H in an anisotropic trap, m = 2, odd in z: from a local energy fitted at a few configurations to a proof

An electron moves at distance r from a charge 1 fixed at the origin, and at distance ρ from the z axis. A harmonic trap centred on the origin has frequency 0.05 along z and 0.015 across. E is the lowest level with angular momentum 2 about the z axis that is odd in z. In atomic units
  H = −∇²/2 + V, with V = −1/r + 9ρ²/80000 + z²/800.
A large variational calculation gives E ≈ 0.0323325 (computed). The task is to prove a lower bound without a basis set.

The configurations are 0 ≤ ρ ≤ r, and V = −1/r + r²/800 − 91ρ²/80000. The lowest state is unique and has no nodes beyond those that its symmetry forces, so it is χ times a function of r and ρ, where χ = (x + iy)²z. As ∇²χ = 0, ∇²(χf) = χΔf, where Δf = ∇²f + 2∇χ·∇f/χ. Then
  |∇r|² = 1, |∇ρ|² = 1, ∇r·∇ρ = ρ/r, Δr = 8/r, Δρ = 5/ρ.

The local energy of φ = χ exp(−S) is
  W = Hφ/φ = V + ΔS/2 − |∇S|²/2.
For any state ψ of this form, integration by parts gives ⟨ψ|H − W|ψ⟩ = ∫|∇ψ − ψ∇φ/φ|²/2 ≥ 0, so E ≥ inf W (Barta's inequality). Here S must be finite inside the region. It may have cusps, but no kink across a surface, which would add a delta function to W. It is easy to choose the coefficients that maximize the lowest W on a sample of configurations, but that proves nothing, since the optimum tends to push W down wherever it is not sampled. So minimize W numerically to find a counterexample, a simple configuration where W is lower, add it to the sample, and optimize again. The coefficients are rounded one at a time, optimizing the rest again. Rounding can lower W a little. The final bound is a round number just below inf W, and its gap to E comes from the printed numbers. Where W can diverge, the constraint is that its leading coefficient is not negative. Limits are for ε → 0⁺.

Take S = αr + β(r² − ρ²) + γρ²/(30 + ρ) + δ ln(100 + r²), for which
  W = (4α − 1)/r + 3β + r²/800 − 91ρ²/80000 + 9δ/(100 + r²) − 2δr²/(100 + r²)² + 6γ/(30 + ρ) − 9γρ/(2(30 + ρ)²) + γρ²/(30 + ρ)³ − (α + 2βr + 2δr/(100 + r²))²/2 − (−2βρ + 2γρ/(30 + ρ) − γρ²/(30 + ρ)²)²/2 − ρ(α + 2βr + 2δr/(100 + r²))(−2βρ + 2γρ/(30 + ρ) − γρ²/(30 + ρ)²)/r.
The last three terms of S were picked by scanning about 55 simple ones, with constants sized from the variational wave function. That scan already optimized S over all configurations, and proved E ≥ 0.03162 with
  S = 0.2586r + 0.0205(r² − ρ²) + 0.36ρ²/(30 + ρ) − 0.7 ln(100 + r²).
Here the coefficients are found again from a sample, and the known optimum's gap to E sets how finely to round, and when to stop.

Begin with a sample of typical configurations, drawn at random from the variational wave function and moved to the nearest points of a coarse grid:
  r = 6, ρ = 5 (at 56° to the axis): W ≈ −0.1501 + 0.66667α + 3β + 0.15364γ + 0.062284δ − (0.70711α + 2.5927β + 0.15633γ + 0.062392δ)² − (3.9087β − 0.1037γ)²
  r = 15, ρ = 15 (perpendicular to the axis): W ≈ −0.041354 + 0.26667α + 3β + 0.10247γ + 0.023432δ − (0.70711α + 0.39284γ + 0.065271δ)²
  r = 16, ρ = 15 (at 70° to the axis): W ≈ 0.001563 + 0.25α + 3β + 0.1025γ + 0.02124δ − (0.7071α + 2.74β + 0.3683γ + 0.06356δ)² − (7.382β − 0.1367γ)²
  r = 7.5, ρ = 5 (at 42° to the axis): W ≈ −0.09146 + 0.5333α + 3β + 0.1536γ + 0.05299δ − (0.7071α + 5.893β + 0.1251γ + 0.06788δ)² − (5.27β − 0.1398γ)²
  r = 10, ρ = 10 (perpendicular to the axis): W ≈ −0.08875 + 0.4α + 3β + 0.12344γ + 0.04δ − (0.70711α + 0.30936γ + 0.070711δ)²

Round 1. The best coefficients for the sample are about δ = 9.2, γ = 0.194, β = 0.021 and α = −0.6552, and the lowest W in it is then 0.03682. That is above the computed E, so W must be lower somewhere else.
A counterexample is r = ε, ρ = ε (at the origin, perpendicular to the axis), where
  εW → 4α − 1.
With these coefficients that is −3.6, so W → −∞. Add it to the sample.

Round 2. The best coefficients for the sample are about δ = −0.61, γ = 0.36, β = 0.02062 and α = 0.2503, and the lowest W in it is then 0.03220.
A counterexample is r = 12, ρ = 10 (at 56° to the axis), where
  W ≈ −0.017083 + 0.33333α + 3β + 0.12344γ + 0.032048δ − (0.70711α + 5.1854β + 0.2578γ + 0.069551δ)² − (7.8174β − 0.171γ)².
With these coefficients that is 0.03142. Add it to the sample.

Round 3. The best coefficients for the sample are about δ = −0.95, γ = 0.363, β = 0.02055 and α = 0.2826, and the lowest W in it is then 0.03193.
A counterexample is r = 7, ρ = 5 (at 46° to the axis), where
  W ≈ −0.110045 + 0.571429α + 3β + 0.153644γ + 0.0559885δ − (0.707107α + 4.84873β + 0.134γ + 0.0664396δ)² − (4.94872β − 0.131292γ)².
With these coefficients that is 0.03153. Add it to the sample.

Round 4. The best coefficients for the sample are about δ = −0.8, γ = 0.369, β = 0.02066 and α = 0.2653, and the lowest W in it is then 0.03184.
A counterexample is r = 14, ρ = 13 (at 68° to the axis), where
  W ≈ −0.018666 + 0.28571α + 3β + 0.11002γ + 0.025931δ − (0.70711α + 2.7274β + 0.337γ + 0.066888δ)² − (6.8236β − 0.1347γ)².
With these coefficients that is 0.03155. Add it to the sample.

Round 5. The best coefficients for the sample are about δ = −0.59, γ = 0.35, β = 0.02022 and α = 0.2517, and the lowest W in it is then 0.03176.
A counterexample is r = 12.8, ρ = 12 (at 70° to the axis), where
  W ≈ −0.03713 + 0.3125α + 3β + 0.1142γ + 0.0294δ − (0.7071α + 2.192β + 0.3247γ + 0.06861δ)² − (5.906β − 0.1205γ)².
With these coefficients that is 0.03155. Add it to the sample.

Round 6. The best coefficients for the sample are about δ = −0.65, γ = 0.36, β = 0.02055 and α = 0.2531, and the lowest W in it is then 0.03173.
A counterexample is r = 5.8, ρ = 4.2 (at 46° to the axis), where
  W ≈ −0.15043 + 0.68966α + 3β + 0.15972γ + 0.063578δ − (0.70711α + 3.9013β + 0.11804γ + 0.061377δ)² − (4.0963β − 0.11242γ)².
With these coefficients that is 0.03153. Add it to the sample.

Round 7. The best coefficients for the sample are about δ = −0.7, γ = 0.358, β = 0.0205 and α = 0.2594, and the lowest W in it is then 0.03171.
A counterexample is r = 12.4, ρ = 11 (at 63° to the axis), where
  W ≈ −0.026083 + 0.32258α + 3β + 0.11865γ + 0.030691δ − (0.70711α + 3.7363β + 0.29143γ + 0.069106δ)² − (7.1806β − 0.15164γ)².
With these coefficients that is 0.03161. Add it to the sample.

Round 8. The best coefficients for the sample are about δ = −0.77, γ = 0.36, β = 0.02047 and α = 0.2656, and the lowest W in it is then 0.03168.
A counterexample is r = 6.7, ρ = 5.1 (at 50° to the axis), where
  W ≈ −0.122728 + 0.597015α + 3β + 0.152914γ + 0.0578394δ − (0.707107α + 3.98513β + 0.14505γ + 0.065396δ)² − (4.67747β − 0.12358γ)².
With these coefficients that is 0.03156. Add it to the sample.

Round 9. The best coefficients for the sample are about δ = −0.7, γ = 0.36, β = 0.0205 and α = 0.2586, and the lowest W in it is then 0.03164.
No configuration is much lower now. With S = 0.2586r + 0.0205(r² − ρ²) + 0.36ρ²/(30 + ρ) − 0.7 ln(100 + r²), the inequality W ≥ 0.0316, with its denominators cleared, was verified rigorously for all configurations by Bernstein subdivision. That proves E ≥ 0.0316, which leaves a gap of 0.00073 to the computed E. This bound is worse than the 0.03162 that the scan had already proved, but only by rounding, as S is the same. Without rounding, the lowest W in the sample could reach 0.03165 (computed). So no coefficients can give more than about that, and the rest of the gap needs more terms.